A ground-state mean from energy bounds: the Ising model in a tilted field on a triangle

Each site has a spin ½ with Pauli matrices X, Y, Z, and a string is a product of these. Enclose ⟨O⟩ in any ground state, for
  (a) H = −4Z₁Z₂ − 4Z₁Z₃ − 4Z₂Z₃ − 2X₁ − 2X₂ − 2X₃ − Z₁ − Z₂ − Z₃
    O = X₁ + X₂ + X₃
  (b) H = −2Z₁Z₂ − 2Z₁Z₃ − 2Z₂Z₃ − X₁ − X₂ − X₃ − Z₁ − Z₂ − Z₃
    O = Z₁ + Z₂ + Z₃
  (c) H = −Z₁Z₂ − Z₁Z₃ − Z₂Z₃ − 4X₁ − 4X₂ − 4X₃ − 2Z₁ − 2Z₂ − 2Z₃
    O = Z₁Z₂ + Z₁Z₃ + Z₂Z₃

Bounds are rounded outwards (lower ones down, upper ones up). Percentages come from the rounded numbers as printed.

(a) For an upper bound, take these blocks side by side (unnormalized, with Z = 1 on ↑):
  7|↑↑⟩ + |↑↓⟩ + |↓↑⟩ on sites 1 and 3, with ⟨X₁⟩ = ⟨X₃⟩ = 14/51, ⟨Z₁⟩ = ⟨Z₃⟩ = 49/51, ⟨Z₁Z₃⟩ = 47/51
  7|↑⟩ + |↓⟩ on site 2, with ⟨X₂⟩ = 7/25, ⟨Z₂⟩ = 24/25
A term's mean is the product of its parts' means in the blocks. This gives ⟨H⟩ = −4·(49/51)·(24/25) − 4·(47/51) − 4·(24/25)·(49/51) − 2·(14/51) − 2·(7/25) − 2·(14/51) − 49/51 − 24/25 − 49/51 = −6632/425 ≤ −15.6047.

If K = H + λO has ⟨K⟩ ≥ L in every state, then in a ground state λ⟨O⟩ is at least L minus the trial energy.

For λ = 3/2, K = −4Z₁Z₂ − 4Z₁Z₃ − 4Z₂Z₃ − (1/2)X₁ − (1/2)X₂ − (1/2)X₃ − Z₁ − Z₂ − Z₃. On any set of mutually anticommuting strings P, Σ⟨P⟩² ≤ 1, because the operator Σ⟨P⟩P has the mean Σ⟨P⟩² and squares to that same number. These inequalities can be added with weights. The weighted sets
  1 × {X₁, Z₁}
  1 × {X₂, Z₂}
  4 × {Z₁Z₂, X₁}
  1 × {X₃, Z₃}
  4 × {Z₁Z₃, X₃}
  4 × {Z₂Z₃, X₂}
add up to 4⟨Z₁Z₂⟩² + 4⟨Z₁Z₃⟩² + 4⟨Z₂Z₃⟩² + 5⟨X₁⟩² + 5⟨X₂⟩² + 5⟨X₃⟩² + ⟨Z₁⟩² + ⟨Z₂⟩² + ⟨Z₃⟩² ≤ 15. By Cauchy–Schwarz, with each squared coupling divided by its coefficient in that sum,
  ⟨K⟩² ≤ 15·(16/4 + 16/4 + 16/4 + (1/4)/5 + (1/4)/5 + (1/4)/5 + 1 + 1 + 1) = 909/4,
so ⟨O⟩ ≥ (−√(909/4) + 15.6047)/(3/2) ≥ 0.353.

For λ = −2, K = −4Z₁Z₂ − 4Z₁Z₃ − 4Z₂Z₃ − 4X₁ − 4X₂ − 4X₃ − Z₁ − Z₂ − Z₃. The weighted sets
  1 × {X₁, Z₁}
  1 × {X₂, Z₂}
  4 × {Z₁Z₂, X₁}
  1 × {X₃, Z₃}
  4 × {Z₁Z₃, X₃}
  4 × {Z₂Z₃, X₂}
add up to 4⟨Z₁Z₂⟩² + 4⟨Z₁Z₃⟩² + 4⟨Z₂Z₃⟩² + 5⟨X₁⟩² + 5⟨X₂⟩² + 5⟨X₃⟩² + ⟨Z₁⟩² + ⟨Z₂⟩² + ⟨Z₃⟩² ≤ 15. By Cauchy–Schwarz,
  ⟨K⟩² ≤ 15·(16/4 + 16/4 + 16/4 + 16/5 + 16/5 + 16/5 + 1 + 1 + 1) = 369,
so ⟨O⟩ ≤ (√369 − 15.6047)/2 ≤ 1.803.

Hence 0.353 ≤ ⟨O⟩ ≤ 1.803, which is 24% of [−3, 3]. Numerically (uncertified) ⟨O⟩ ≈ 0.681.

(b) For an upper bound, start from the state with Z₁ = Z₂ = Z₃ = 1. With c = cos θ and s = sin θ, U = exp(iθG/2) has U†PU = cP + i·sPG if P anticommutes with G. Apply U in turn for
  G = Y₁, c₁ = 40/41, s₁ = −9/41
  G = Z₂Y₃, c₂ = 40/41, s₂ = −9/41
  G = Z₁Y₂, c₃ = 40/41, s₃ = −9/41
Only products of the fixed strings have nonzero means in the starting state, so ⟨Z₁Z₂⟩ = c₁c₃ = 1600/1681, ⟨Z₁Z₃⟩ = c₁c₂ = 1600/1681, ⟨Z₂Z₃⟩ = c₂c₃ = 1600/1681, ⟨X₁⟩ = −s₁c₃ = 360/1681, ⟨X₂⟩ = −c₁s₃ = 360/1681, ⟨X₃⟩ = −s₂ = 9/41, ⟨Z₁⟩ = c₁ = 40/41, ⟨Z₂⟩ = c₃ = 40/41, ⟨Z₃⟩ = c₂ = 40/41. This gives ⟨H⟩ = −2·(1600/1681) − 2·(1600/1681) − 2·(1600/1681) − 360/1681 − 360/1681 − 9/41 − 40/41 − 40/41 − 40/41 ≤ −9.2855.

For λ = 1, K = −2Z₁Z₂ − 2Z₁Z₃ − 2Z₂Z₃ − X₁ − X₂ − X₃. The weighted sets
  1 × {Z₁Z₂, X₁}
  1 × {Z₁Z₃, X₃}
  1 × {Z₂Z₃, X₂}
add up to ⟨Z₁Z₂⟩² + ⟨Z₁Z₃⟩² + ⟨Z₂Z₃⟩² + ⟨X₁⟩² + ⟨X₂⟩² + ⟨X₃⟩² ≤ 3. By Cauchy–Schwarz,
  ⟨K⟩² ≤ 3·(4 + 4 + 4 + 1 + 1 + 1) = 45,
so ⟨O⟩ ≥ (−√45 + 9.2855) ≥ 2.577.

For λ = −4, K = −2Z₁Z₂ − 2Z₁Z₃ − 2Z₂Z₃ − X₁ − X₂ − X₃ − 5Z₁ − 5Z₂ − 5Z₃. The weighted sets
  5 × {X₁, Z₁}
  5 × {X₂, Z₂}
  2 × {Z₁Z₂, X₁}
  5 × {X₃, Z₃}
  2 × {Z₁Z₃, X₃}
  2 × {Z₂Z₃, X₂}
add up to 2⟨Z₁Z₂⟩² + 2⟨Z₁Z₃⟩² + 2⟨Z₂Z₃⟩² + 7⟨X₁⟩² + 7⟨X₂⟩² + 7⟨X₃⟩² + 5⟨Z₁⟩² + 5⟨Z₂⟩² + 5⟨Z₃⟩² ≤ 21. By Cauchy–Schwarz,
  ⟨K⟩² ≤ 21·(4/2 + 4/2 + 4/2 + 1/7 + 1/7 + 1/7 + 25/5 + 25/5 + 25/5) = 450,
so ⟨O⟩ ≤ (√450 − 9.2855)/4 ≤ 2.982.

Hence 2.577 ≤ ⟨O⟩ ≤ 2.982, which is 6.8% of [−3, 3]. Numerically ⟨O⟩ ≈ 2.938.

(c) For an upper bound, take these blocks side by side:
  2|↑⟩ + |↓⟩ on site 1, with ⟨X₁⟩ = 4/5, ⟨Z₁⟩ = 3/5
  2|↑⟩ + |↓⟩ on site 2, with ⟨X₂⟩ = 4/5, ⟨Z₂⟩ = 3/5
  2|↑⟩ + |↓⟩ on site 3, with ⟨X₃⟩ = 4/5, ⟨Z₃⟩ = 3/5
This gives ⟨H⟩ = −(3/5)·(3/5) − (3/5)·(3/5) − (3/5)·(3/5) − 4·(4/5) − 4·(4/5) − 4·(4/5) − 2·(3/5) − 2·(3/5) − 2·(3/5) = −14.28.

For λ = 1, K = −4X₁ − 4X₂ − 4X₃ − 2Z₁ − 2Z₂ − 2Z₃. The weighted sets
  1 × {X₁, Z₁}
  1 × {X₂, Z₂}
  1 × {X₃, Z₃}
add up to ⟨X₁⟩² + ⟨X₂⟩² + ⟨X₃⟩² + ⟨Z₁⟩² + ⟨Z₂⟩² + ⟨Z₃⟩² ≤ 3. By Cauchy–Schwarz,
  ⟨K⟩² ≤ 3·(16 + 16 + 16 + 4 + 4 + 4) = 180,
so ⟨O⟩ ≥ (−√180 + 14.28) ≥ 0.863.

For λ = −3, K = −4Z₁Z₂ − 4Z₁Z₃ − 4Z₂Z₃ − 4X₁ − 4X₂ − 4X₃ − 2Z₁ − 2Z₂ − 2Z₃. The weighted sets
  1 × {X₁, Z₁}
  1 × {X₂, Z₂}
  2 × {Z₁Z₂, X₁}
  1 × {X₃, Z₃}
  2 × {Z₁Z₃, X₃}
  2 × {Z₂Z₃, X₂}
add up to 2⟨Z₁Z₂⟩² + 2⟨Z₁Z₃⟩² + 2⟨Z₂Z₃⟩² + 3⟨X₁⟩² + 3⟨X₂⟩² + 3⟨X₃⟩² + ⟨Z₁⟩² + ⟨Z₂⟩² + ⟨Z₃⟩² ≤ 9. By Cauchy–Schwarz,
  ⟨K⟩² ≤ 9·(16/2 + 16/2 + 16/2 + 16/3 + 16/3 + 16/3 + 4 + 4 + 4) = 468,
so ⟨O⟩ ≤ (√468 − 14.28)/3 ≤ 2.452.

Hence 0.863 ≤ ⟨O⟩ ≤ 2.452, which is 26% of [−3, 3]. Numerically ⟨O⟩ ≈ 1.279.